Envelope bounds from Coulomb and oscillator tangents

(a) A particle in three dimensions has H = −∇² + V with V = 4r² + r/2 + ln(r + 1)/2 (ħ²/2m = 1). E(n, ℓ) is the level with n radial nodes and angular momentum ℓ. Enclose E(0, 2), E(1, 0) and E(1, 2).
(b) As in (a), with V = 4r² + r/2 + 4 ln(r + 1).
(c) As in (a), with V = 4r² + r/2 + 8 ln(r + 1).

Bounds are rounded outwards (lower ones down, upper ones up). Percentage gaps come from the rounded numbers as printed.

(a) Here V′ = 8r + 1/2 + 1/(2(r + 1)), and
  (r²V′)′ = r(r + 2)/(2(r + 1)²) + r + 24r² ≥ 0
  (V′/r)′ = −(2r + 1)/(2r²(r + 1)²) − 1/(2r²) ≤ 0
So V is convex in −1/r and concave in r². It lies above each tangent A − Z/r, with levels A − Z²/(2n + 2ℓ + 2)², and below each tangent B + ω²r², with levels B + ω(4n + 2ℓ + 3).

E(0, 2). The best Coulomb contact solves r³V′ = 18, near r = 1.20. At r = 5/4, Z = r²V′ = 4825/288 and A = V + rV′ = 365/18 + ln(9/4)/2, so E ≥ 365/18 + ln(9/4)/2 − (4825/1728)² > 12.8. For the oscillator r³V′ = 49/2 near 1.30. At r = 4/3, ω² = V′/(2r) = 239/56 and B = V − rV′/2 = 4/21 + ln(7/3)/2, so E ≤ 4/21 + ln(7/3)/2 + 7√(239/56) < 15.1.

E(1, 0). The best Coulomb contact solves r³V′ = 8, near r = 0.977. At r = 1, Z = r²V′ = 35/4 and A = V + rV′ = 53/4 + (1/2) ln 2, so E ≥ 53/4 + (1/2) ln 2 − (35/16)² > 8.8. For the oscillator r³V′ = 49/2 near 1.30. At r = 4/3, ω² = V′/(2r) = 239/56 and B = V − rV′/2 = 4/21 + ln(7/3)/2, so E ≤ 4/21 + ln(7/3)/2 + 7√(239/56) < 15.1.

E(1, 2). The best Coulomb contact solves r³V′ = 32, near r = 1.39. At r = 4/3, Z = r²V′ = 3824/189 and A = V + rV′ = 482/21 + ln(7/3)/2, so E ≥ 482/21 + ln(7/3)/2 − (478/189)² > 16.9. For the oscillator r³V′ = 121/2 near 1.64. At r = 3/2, ω² = V′/(2r) = 127/30 and B = V − rV′/2 = 9/40 + ln(5/2)/2, so E ≤ 9/40 + ln(5/2)/2 + 11√(127/30) < 23.4.

The bounds, and their gap as a share of the state's kinetic energy, are
level | lower | upper | numerical (uncertified) | kinetic energy (uncertified) | gap
E(0, 2) | 12.8 | 15.1 | 15.04 | 7.23 | 32%
E(1, 0) | 8.8 | 15.1 | 14.97 | 7.21 | 87%
E(1, 2) | 16.9 | 23.4 | 23.22 | 11.3 | 58%

(b) Here V′ = 8r + 1/2 + 4/(r + 1), and
  (r²V′)′ = 4r(r + 2)/(r + 1)² + r + 24r² ≥ 0
  (V′/r)′ = −4(2r + 1)/(r²(r + 1)²) − 1/(2r²) ≤ 0
So V is convex in −1/r and concave in r².

E(0, 2). The best Coulomb contact solves r³V′ = 18, near r = 1.16. At r = 6/5, Z = r²V′ = 23598/1375 and A = V + rV′ = 5682/275 + 4 ln(11/5), so E ≥ 5682/275 + 4 ln(11/5) − (3933/1375)² > 15.6. For the oscillator r³V′ = 49/2 near 1.26. At r = 4/3, ω² = V′/(2r) = 541/112 and B = V − rV′/2 = 4 ln(7/3) − 17/21, so E ≤ 4 ln(7/3) − 17/21 + 7√(541/112) < 18.0.

E(1, 0). The best Coulomb contact solves r³V′ = 8, near r = 0.928. At r = 1, Z = r²V′ = 21/2 and A = V + rV′ = 15 + 4 ln 2, so E ≥ 15 + 4 ln 2 − (21/8)² = 519/64 + 4 ln 2 > 10.8. For the oscillator r³V′ = 49/2 near 1.26. At r = 4/3, ω² = V′/(2r) = 541/112 and B = V − rV′/2 = 4 ln(7/3) − 17/21, so E ≤ 4 ln(7/3) − 17/21 + 7√(541/112) < 18.0.

E(1, 2). The best Coulomb contact solves r³V′ = 32, near r = 1.35. At r = 4/3, Z = r²V′ = 4328/189 and A = V + rV′ = 524/21 + 4 ln(7/3), so E ≥ 524/21 + 4 ln(7/3) − (541/189)² > 20.1. For the oscillator r³V′ = 121/2 near 1.60. At r = 3/2, ω² = V′/(2r) = 47/10 and B = V − rV′/2 = 4 ln(5/2) − 33/40, so E ≤ 4 ln(5/2) − 33/40 + 11√(47/10) < 26.7.

The bounds, and their gap as a share of the state's kinetic energy, are
level | lower | upper | numerical (uncertified) | kinetic energy (uncertified) | gap
E(0, 2) | 15.6 | 18.0 | 17.81 | 7.72 | 31%
E(1, 0) | 10.8 | 18.0 | 17.54 | 7.67 | 94%
E(1, 2) | 20.1 | 26.7 | 26.35 | 11.8 | 56%

(c) Here V′ = 8r + 1/2 + 8/(r + 1), and
  (r²V′)′ = 8r(r + 2)/(r + 1)² + r + 24r² ≥ 0
  (V′/r)′ = −8(2r + 1)/(r²(r + 1)²) − 1/(2r²) ≤ 0
So V is convex in −1/r and concave in r².

E(0, 2). The best Coulomb contact solves r³V′ = 18, near r = 1.11. At r = 9/8, Z = r²V′ = 36531/2176 and A = V + rV′ = 5589/272 + 8 ln(17/8), so E ≥ 5589/272 + 8 ln(17/8) − (12177/4352)² > 18.7. For the oscillator r³V′ = 49/2 near 1.21. At r = 5/4, ω² = V′/(2r) = 253/45 and B = V − rV′/2 = 8 ln(9/4) − 275/144, so E ≤ 8 ln(9/4) − 275/144 + 7√(253/45) < 21.2.

E(1, 0). The best Coulomb contact solves r³V′ = 8, near r = 0.879. At r = 4/5, Z = r²V′ = 8168/1125 and A = V + rV′ = 2708/225 + 8 ln(9/5), so E ≥ 2708/225 + 8 ln(9/5) − (2042/1125)² > 13.4. For the oscillator r³V′ = 49/2 near 1.21. At r = 4/3, ω² = V′/(2r) = 613/112 and B = V − rV′/2 = 8 ln(7/3) − 41/21, so E ≤ 8 ln(7/3) − 41/21 + 7√(613/112) < 21.3.

E(1, 2). The best Coulomb contact solves r³V′ = 32, near r = 1.30. At r = 4/3, Z = r²V′ = 4904/189 and A = V + rV′ = 572/21 + 8 ln(7/3), so E ≥ 572/21 + 8 ln(7/3) − (613/189)² > 23.4. For the oscillator r³V′ = 121/2 near 1.56. At r = 3/2, ω² = V′/(2r) = 157/30 and B = V − rV′/2 = 8 ln(5/2) − 81/40, so E ≤ 8 ln(5/2) − 81/40 + 11√(157/30) < 30.5.

The bounds, and their gap as a share of the state's kinetic energy, are
level | lower | upper | numerical (uncertified) | kinetic energy (uncertified) | gap
E(0, 2) | 18.7 | 21.2 | 20.90 | 8.31 | 30%
E(1, 0) | 13.4 | 21.3 | 20.42 | 8.20 | 96%
E(1, 2) | 23.4 | 30.5 | 29.87 | 12.4 | 57%